Moments of a positive wave function for a sextic potential on the line

(a) A particle on the line has H = −d²/dx² + V with V = x⁶/4 − 2x⁴ − 2x² (ħ²/2m = 1). E₀ is its lowest energy. Enclose E₀ by the method of Handy and Bessis, with no trial state.
(b) As in (a), with V = x⁶ − 4x⁴ − 2x².

Bounds are rounded outwards (lower ones down, upper ones up). Gaps and percentages come from the rounded numbers as printed.

(a) The ground state has no node, so work among even states. By symmetry all formulas are written for x > 0.

The lowest eigenfunction ψ is positive, so μₙ = (x²ⁿ e^(x² − x⁴/8), ψ) are moments of a positive measure; set μ₀ = 1. Moving H onto the test function gives Eμₙ = (H(x²ⁿ e^(x² − x⁴/8)), ψ), which fixes each next moment.

Eμ₀ = −2μ₀ − 9μ₁/2 gives μ₁ = (−2E − 4)/9. Now μ₁ ≥ 0, that is E ≤ −2.

Eμ₁ = −2μ₀ − 10μ₁ − 5μ₂/2 gives μ₂ = (4E² + 48E + 44)/45. By Cauchy–Schwarz, μ₀μ₂ − μ₁² ≥ 0, that is 4E² + 88E + 79 ≥ 0. Its real zeros are near −21.062 and −0.938. It is negative on [−21, −2], so E₀ < −21.

Eμ₂ = −12μ₁ − 18μ₂ − μ₃/2 gives μ₃ = (−8E³ − 240E² − 1576E − 1104)/45. By Cauchy–Schwarz, μ₁μ₃ − μ₂² ≥ 0, that is 4E⁴ + 136E³ + 1119E² + 2396E + 1259 ≥ 0. Its real zeros are near −22.8998, −8.18, −2.13 and −0.789. It is negative on [−22.89, −21], so E₀ < −22.89.

Eμ₃ = −30μ₂ − 26μ₃ + 3μ₄/2 gives μ₄ = (−16E⁴ − 896E³ − 15392E² − 81280E − 54768)/135. By Cauchy–Schwarz, μ₂μ₄ − μ₃² ≥ 0, that is −4E⁶ − 248E⁵ − 5527E⁴ − 53528E³ − 216232E² − 260072E − 94785 ≥ 0. Its real zeros are near −23.12744, −19.8, −9.26, −8.16, −0.872 and −0.786. It is negative for E ≤ −23.128, so E₀ > −23.128.

So −23.128 ≤ E₀ ≤ −22.890, a gap of 3.4% of the zero-point energy (7.04). Numerically (uncertified) E₀ ≈ −23.0643. On the same scale the lower bound misses it by 0.90%, and the upper bounds −2.000, −21.000 and −22.890 by 299%, 29% and 2.5%.

(b) The lowest eigenfunction ψ is positive, so μₙ = (x²ⁿ e^(x² − x⁴/4), ψ) are moments of a positive measure; set μ₀ = 1. Moving H onto the test function gives Eμₙ = (H(x²ⁿ e^(x² − x⁴/4)), ψ), which fixes each next moment.

Eμ₀ = −2μ₀ − 3μ₁ gives μ₁ = (−E − 2)/3. Now μ₁ ≥ 0, that is E ≤ −2.

Eμ₁ = −2μ₀ − 10μ₁ + μ₂ gives μ₂ = (−E² − 12E − 14)/3. By Cauchy–Schwarz, μ₀μ₂ − μ₁² ≥ 0, that is −2E² − 20E − 23 ≥ 0. Its real zeros are near −8.6742 and −1.33. It is negative for E ≤ −8.68, so E₀ > −8.68.

Eμ₂ = −12μ₁ − 18μ₂ + 5μ₃ gives μ₃ = (−E³ − 30E² − 242E − 276)/15. By Cauchy–Schwarz, μ₁μ₃ − μ₂² ≥ 0, that is −2E⁴ − 44E³ − 279E² − 460E − 214 ≥ 0. Its real zeros are near −11.7, −8.1548, −1.35 and −0.832. It is negative on [−8.15, −2], so E₀ < −8.15.

So −8.68 ≤ E₀ ≤ −8.15, a gap of 7.9% of the zero-point energy (6.67). Numerically (uncertified) E₀ ≈ −8.385. On the same scale the lower bound misses it by 4.4%, and the upper bounds −2.00 and −8.15 by 96% and 3.5%.